71 electrons in a three-dimensional parabolic dot

N = 71 electrons have H = Σ½(pᵢ² + rᵢ²) + ΣV(rᵢⱼ) on ℝ³, in oscillator units, with V = 1/r for each of 2485 pair distances r. This is Hooke's atom with ω = 1 in atomic units. E is the ground-state energy.

Bounds are rounded outwards (lower ones down, upper ones up), and the constants in the Onsager bound in the safe direction. Gaps come from the printed numbers.

Filling shells gives 2 × 1.5 + 6 × 2.5 + 12 × 3.5 + 20 × 4.5 + 30 × 5.5 + 1 × 6.5 = 321.5 for V = 0, of which 320 is internal. Keeping fractions x of the internal kinetic energy and y of the trap leaves 320√(xy).

Tangent: convexity in r² gives 1/r ≥ 3/(2 × 4.5) − r²/(2 × 4.5³). Over 2485 pairs that uses 71 × 1/4.5³ = 0.77915 of the trap, so E ≥ 1.5 + 320√0.22085 + 3727.5/4.5, at least 980.21.

Pairs: give them 0.2 of the kinetic energy and 0.83 of the trap, as 0.4p²/71 + 0.83r²/142 + 1/r each. Its levels are certified to be at least 0.3504 if even and 0.3510 if odd, and the Young diagram [2³⁵,1] allows the most even pairs, (2485 − 1190)/2 = 647.5. So E ≥ 1.5 + 320√(0.8 × 0.17) + 647.5 × 0.3504 + 1837.5 × 0.3510 ≥ 991.35. Giving them everything, as Hall and Post do, yields 969.19.

Onsager: centre a countercharge 71 on the centre of mass, ρ = 0, filling a ball of radius 4.4. Its potential is at least 106.5(1 − ρ²/58.08)/4.4, and its self-energy is 3024.6/4.4. Spreading each electron in a ball of radius 4.4/∛71 costs at most 0.9∛71/4.4. As field energy is positive, ΣV + 0.83349 × ½Σρᵢ² ≥ 1 × (1031.113 − 60.136) up to rounding, so E ≥ 1.5 + 320√0.16651 + 970.977, at least 1103.05.

From above, average the C(42, 1) determinants of least quanta at internal frequency Ω. By relative quanta q, with 1/r in units of √(Ω/2π):
q | pairs | ⟨1/r⟩ | product
0 | 28187/256 | 2 | 220.211
1 | 148743/256 | 4/3 | 774.703
2 | 15213/64 | 7/6 | 277.320
3 | 44745/64 | 1 | 699.141
4 | 25285/128 | 11/12 | 181.077
5 | 54873/128 | 5/6 | 357.246
6 | 5649/64 | 25/32 | 68.958
7 | 8109/64 | 35/48 | 92.388
8 | 3555/256 | 133/192 | 9.619
9 | 495/256 | 21/32 | 1.269
The sum is 2681.932, so the energy is 1.5 + 160(Ω + 1/Ω) + 1069.936√Ω, and Ω = 0.4 gives E ≤ 1142.19.

Relative to the shift 1142.19 − 321.5, the gaps are 20% for the tangent, 18% for pairs and 4.8% for Onsager, so 1103.05 ≤ E ≤ 1142.19.

For other N:
N | free | tangent point | tangent bound | radius | Onsager | Ω | upper
35 | 127.5 | 3.7 | 312.75 | 3.6 | 342.10 | 0.49 | 359.05
70 | 315 | 4.45 | 957.70 | 4.4 | 1077.12 | 0.4 | 1115.53
72 | 328 | 4.5 | 1003.07 | 4.4 | 1129.04 | 0.4 | 1169.09
142 | 813 | 5.5 | 3042.38 | 5.45 | 3493.36 | 0.33 | 3585.11